A lower bound on the ¹D energy of Hg⁷²⁺ from three moments of the distance between electrons

In Hg⁷²⁺, N = 8 electrons move around a fixed nucleus of charge Z = 80. In atomic units their nonrelativistic Hamiltonian is H = Σ h_i + Σ 1/r_ij, with h = −½∇² − Z/r and the second sum over the 28 pairs. We bound E, the lowest energy with total spin S = 0, orbital angular momentum L = 2 and even parity, in the continuum and not just in a basis set. H conserves those and the z components of S and L, so we fix them all. States and levels of H always mean those of this sector. Working is shown rounded, but the final bounds have been verified in interval arithmetic from the exact integrals. Bounds on E are rounded outwards, and the windows between them come from the printed numbers. Some other working uses unrounded values, so its last digits may not match, and a number printed as zero may only be small.

Shells and pairs
The levels of h are −Z²/2n², which is −3200 for the K shell (1s) and −800 for the L shell (2s and 2p). Call everything orthogonal to them external, or X. There h ≥ −Z²/18 = −355.6. The lowest occupation of the shells is K²L⁶, with a one-electron energy of −(7/4)Z² = −11200. Its only ¹D term comes from the configuration 1s² 2s² 2p⁴.

The mean of any function of r₁₂ in a pair state is a combination of the direct and exchange radial integrals F^k and G^k of its k-th Legendre component. For Z = 1 these are:
integral | r₁₂ | 1/r₁₂ | 1/r₁₂²
F⁰(1s,1s) | 35/16 | 5/8 | 2/3
F⁰(1s,2s) | 1007/162 | 17/81 | 0.09007
G⁰(1s,2s) | −896/19683 | 16/729 | 512/10935
F⁰(1s,2p) | 2549/486 | 59/243 | 0.08833
G¹(1s,2p) | −896/2187 | 112/2187 | 256/3645
F⁰(2s,2s) | 2167/256 | 77/512 | 4/105
F⁰(2s,2p) | 2001/256 | 83/512 | 17/420
G¹(2s,2p) | −837/256 | 45/512 | 3/56
F⁰(2p,2p) | 1815/256 | 93/512 | 11/210
F²(2p,2p) | −165/256 | 45/512 | 2/21

They scale as 1/Z, Z and Z². Here are the pair states at Z = 80, with the mean number of pairs that the ¹D term has in each.
pair | number | integrals | ⟨r₁₂⟩ | ⟨1/r₁₂⟩ | ⟨1/r₁₂²⟩
1s² ¹S | 1 | F⁰ | 0.02734 | 50.00 | 4267
1s2s ¹S | 1 | F⁰ + G⁰ | 0.07713 | 18.55 | 876.1
1s2s ³S | 3 | F⁰ − G⁰ | 0.07827 | 15.03 | 276.8
1s2p ¹P° | 2 | F⁰ + (1/3)G¹ | 0.06385 | 20.79 | 715.1
1s2p ³P° | 6 | F⁰ − (1/3)G¹ | 0.06727 | 18.06 | 415.5
2s² ¹S | 1 | F⁰ | 0.1058 | 12.03 | 243.8
2s2p ¹P° | 2 | F⁰ + (1/3)G¹ | 0.08408 | 15.31 | 373.3
2s2p ³P° | 6 | F⁰ − (1/3)G¹ | 0.1113 | 10.62 | 144.8
2p² ¹S | 1/3 | F⁰ + (2/5)F² | 0.08540 | 17.34 | 579.0
2p² ³P | 3 | F⁰ − (1/5)F² | 0.09023 | 13.12 | 213.3
2p² ¹D | 8/3 | F⁰ + (1/25)F² | 0.08830 | 14.81 | 359.6
The pairs 2s² ¹S and 2p² ¹S have the same symmetry. The element between them, −G¹(2s,2p)/√3, is 0.02360 for r₁₂ and −4.059 for 1/r₁₂.

The upper bound
Summed over the pairs, the repulsion is 50.00 + 18.55 + 3·15.03 + 2·20.79 + 6·18.06 + 12.03 + 2·15.31 + 6·10.62 + (1/3)·17.34 + 3·13.12 + (8/3)·14.81 = 454.6, so the hydrogenic state has the energy −10745.4. With Z − q in place of Z in its orbitals, it has −(7/4)(Z² − q²) + 5.683(Z − q). That is least at q = 1.62, and gives E ≤ −10749.9. Hydrogenic orbitals with the separate charges 79.6 for 1s, 78 for 2s and 76.8 for 2p, made orthogonal in order of n, give E ≤ −10752.5.

A first lower bound
Bazley's inequality says that 1/r₁₂ ≥ Π(Π r₁₂ Π)⁻¹Π for any projector Π on pair states. For each pair we may choose Π according to where the other electrons are, since that commutes with everything that acts on the pair. Take Π to project on the KK, KL or LL pair states, whichever makes the number of K electrons 2. The resulting Hamiltonian conserves the occupation of the shells. With two K electrons, each pair within the K and L shells keeps a repulsion of 1/⟨r₁₂⟩. The exception is 2s² ¹S with 2p² ¹S, whose 2 × 2 matrix has to be inverted. That gives them 10.07 and 12.48, with −2.783 between them. All other pairs keep nothing.

In K²L⁶ the repulsion kept is 36.57 + 12.96 + 3·12.78 + 2·15.66 + 6·14.87 + 10.07 + 2·11.89 + 6·8.982 + (1/3)·12.48 + 3·11.08 + (8/3)·11.32 = 363.7, which gives an energy of −10836.3. In K²L⁵X, the K and L electrons must have spin 1/2. Of such terms, 1s² 2s² 2p³ ²D° keeps the least repulsion, 36.57 + 12.96 + 3·12.78 + (3/2)·15.66 + (9/2)·14.87 + 10.07 + (3/2)·11.89 + (9/2)·8.982 + (3/2)·11.08 + (3/2)·11.32 = 280.2. In the same way, each other occupation that occurs in the sector has a floor under its energy.
occupation | one-electron energy ≥ | lowest term | repulsion kept | floor
K²L⁵X | −10755.6 | 1s² 2s² 2p³ ²D° | 280.2 | −10475.4
K²L⁴X² | −10311.1 | 1s² 2s² 2p² with 1s² 2p⁴ ³P | 208.0 | −10103.1
KL⁶X | −8355.6 | – | 0 | −8355.6
KL⁵X² | −7911.1 | – | 0 | −7911.1
L⁷X | −5955.6 | – | 0 | −5955.6
L⁶X² | −5511.1 | – | 0 | −5511.1
Of the remaining occupations that symmetry doesn't rule out, K²L³X³ has the lowest floor, −9719.5.
Every floor is higher, so E ≥ −10836.3.

Spending the spare energy
The other occupations have energy to spare, and we can trade it for more repulsion in the lowest one. Write V = 1/r₁₂, W = Π(Π r₁₂ Π)⁻¹Π and Q = 1 − Π. Bazley's inequality loses Δ = ΠVΠ − W. For any operator Y, expanding (1 − r₁₂Y)†V(1 − r₁₂Y) ≥ 0 gives V ≥ Y + Y† − Y†r₁₂Y. With Y = (1 − τ)W + τVΠ, that is V ≥ ΠVΠ − (1 − τ)²Δ + τ(QVΠ + ΠVQ). The last term takes the pair out of Π, and we remove it by completing a square with any κ > 0:
V ≥ ΠVΠ − (1 − τ)²Δ − τ²σ²/κ − κQ, where σ² = ΠV²Π − (ΠVΠ)².
The best τ is Δκ/(Δκ + σ²), which recovers τΔ. In return, a pair that is outside Π now attracts with strength κ. We use this only where the other electrons' shells are those of K²L⁶ less a pair in Π, with its own κ and τ for KK, KL and LL pairs, and keep Bazley's inequality elsewhere.

For example, 1s2p ³P° has Δ = 18.06 − 1/0.06727 = 3.19 and σ² = 415.5 − 18.06² = 89.4. For small κ a class of pairs recovers about κΔ²/σ². Summed over the pairs:
pairs | Δ | σ² | Δ²/σ²
KK | 13.4 | 1767 | 0.10
KL | 41.8 | 1786 | 0.98
LL | 35.7 | 1136 | 1.1

Each other occupation pays for every pair whose removal leaves the same shells as removing a pair from K²L⁶. Its spare energy, the height of its floor above −10836.3, has to cover both that payment and the gain in the bound.
occupation | spare energy | payment
K²L⁵X | 360.9 | 2κ_KL + 5κ_LL
K²L⁴X² | 733.1 | κ_LL
KL⁶X | 2481 | κ_KK + 6κ_KL
KL⁵X² | 2925 | κ_KL
L⁷X | 4881 | 7κ_KK
L⁶X² | 5325 | κ_KK

The occupation with the least to spare for each payment is K²L⁵X. A unit of its spare energy buys at first 0.98/2 = 0.49 from KL pairs or 1.1/5 = 0.22 from LL pairs. It pays nothing for KK pairs, so only the other occupations limit κ_KK. We optimize the prices in several forms, to two digits, and note which occupation has the least left over.
form | κ_KK | κ_KL | κ_LL | least left over | gain
all equal | 45 | 45 | 45 | K²L⁵X | 45.8
only KK pairs | 690 | 0 | 0 | L⁷X | 11.3
only KK and KL pairs | 690 | 150 | 0 | L⁷X | 43.8
only KK and LL pairs | 690 | 0 | 65 | K²L⁵X | 35.2
all free | 680 | 79 | 29 | K²L⁵X | 55.4

The proof
KK pairs: σ²/κ is 1767/680 = 2.60, so take τ = 0.84 ≈ 13.4/(13.4 + 2.60). The loss is 0.16²·13.4 + 0.84²·2.60 = 2.18.
KL pairs: σ²/κ is 1786/79 = 22.6, so take τ = 0.65 ≈ 41.8/(41.8 + 22.6). The loss is 0.35²·41.8 + 0.65²·22.6 = 14.7.
LL pairs: σ²/κ is 1136/29 = 39.2, so take τ = 0.48 ≈ 35.7/(35.7 + 39.2). The loss is 0.52²·35.7 + 0.48²·39.2 = 18.7.
So K²L⁶ keeps a repulsion of 454.6 − 35.5 = 419.1, for an energy of −10780.9. After paying, the lowest other floors are −10475.4 − 2·79 − 5·29 = −10778.4 for K²L⁵X, −5955.6 − 7·680 = −10715.6 for L⁷X and −10103.1 − 29 = −10132.1 for K²L⁴X².

Result
−10780.9 ≤ E ≤ −10752.5. The window of 28.4 is 6.2% of the hydrogenic state's repulsion, where Bazley's inequality alone left 83.8.